The low levels of Li₂He₂H₃¹²⁺ as a piece of the face-centred cubic lattice

Nuclei 1–7, of charges 2, 1, 3, 1, 1, 2, 3, are fixed at (0,0,0), (0,1,1), (0,2,0), (1,0,1), (1,1,2), (2,0,2) and (2,2,2), in units of 1/√2. An electron in ℝ³, at distances r₁, …, r₇ from them, has H = −½Δ − 2/r₁ − 1/r₂ − 3/r₃ − 1/r₄ − 1/r₅ − 2/r₆ − 3/r₇ in atomic units. Which levels lie below −6.845, and in what order?

Bounds are rounded outwards (lower ones down, upper ones up). Gaps come from the printed bounds.

The point group Cs makes the sites within {1,6}, {2,5} and {3,7} equivalent. Its 2 symmetry sectors are named here by a function that belongs to each, about the centroid, (s) being the invariant one. The second level of (s) is called 2(s). One s orbital on each of the 7 sites spans 4×(s) and 3×(x+z), and the 21 p orbitals span 11×(s) and 10×(x+z).

The table gives the distances Rᵢⱼ and, from their unrounded values, the potential of the other charges Zⱼ and ⟨H⟩ (rounded up) in each nucleus's own 1s orbital.
site | to 1 | to 2 | to 3 | to 4 | to 5 | to 6 | to 7 | Σ Zⱼ/Rᵢⱼ | 1s energy
1 | 0 | 1 | 1.41 | 1 | 1.73 | 2 | 2.45 | 6.92 | −8.78
2 | 1 | 0 | 1 | 1 | 1 | 1.73 | 1.73 | 9.89 | −8.24
3 | 1.41 | 1 | 0 | 1.73 | 1.73 | 2.45 | 2 | 5.89 | −10.3
4 | 1 | 1 | 1.73 | 0 | 1 | 1 | 1.73 | 9.46 | −8.04

By Birman–Schwinger, the levels below −(3.7)²/2 are as many as the eigenvalues above 3.7 of Σ ZᵢPᵢₙ/n, where Zᵢ is site i's charge and Pᵢₙ projects on its shell n of Sturmians (hydrogen orbitals with exponent 3.7) in the inner product of −½Δ + 6.845. Past shell N, replacing 1/n by 0 can only lower that count, and by 1/(N+1) only raise it. The larger count is finite once 13/(N+1) < 3.7, from N = 3 on. Interval arithmetic gives these numbers of levels in each sector, and of states in all:
N | (s) | (x+z) | states | time
2 | ≥0 | ≥0 | ≥0 | 5 ms
3 | 1–12 | 0–11 | 1–23 | 30 ms
4 | 2–6 | 1–4 | 3–10 | 50 ms
6 | 4–5 | 2 | 6–7 | 0.2 s
8 | 4 | 2 | 6 | 1.2 s
So exactly 6 states, not counting spin, lie below −6.845.

Moving the exponent from 3.7 until a count changes encloses each level E.
level | N=4 (0.3 s) | N=6 (0.6 s) | N=9 (8.0 s) | functions | last gap/(−E)
1(s) | [−13.0, −9.5] | [−11.45, −10.64] | [−11.15, −10.91] | 1020 | 2%
2(s) | [−10.6, −7.3] | [−9.93, −8.87] | [−9.68, −9.39] | 1020 | 3%
3(s) | [−9.01, −6.33] | [−8.19, −7.57] | [−8.03, −7.87] | 1020 | 2%
4(s) | [−7.82, −5.29] | [−7.40, −7.03] | [−7.347, −7.297] | 1020 | 0.7%
1(x+z) | [−12.9, −7.8] | [−11.2, −9.7] | [−10.72, −10.30] | 975 | 4%
2(x+z) | [−9.99, −5.75] | [−9.00, −7.76] | [−8.74, −8.46] | 975 | 3%
Of 8 pairs of levels in different sectors, these columns order 0, 4 and 8. N = 9 proves 1(s) < 1(x+z) < 2(s) < 2(x+z) < 3(s) < 4(s).

The first excitation, to 1(x+z), costs between 0.190 and 0.850.

With all lengths times 2, N = 9 gives 1(s) in [−8.35, −6.49], 1(x+z) in [−8.35, −6.47], 2(s) in [−5.94, −5.64], 2(x+z) in [−5.85, −5.30], 3(s) in [−5.45, −4.98] and 4(s) in [−4.84, −4.59]. These enclosures don't show that any pair changes order.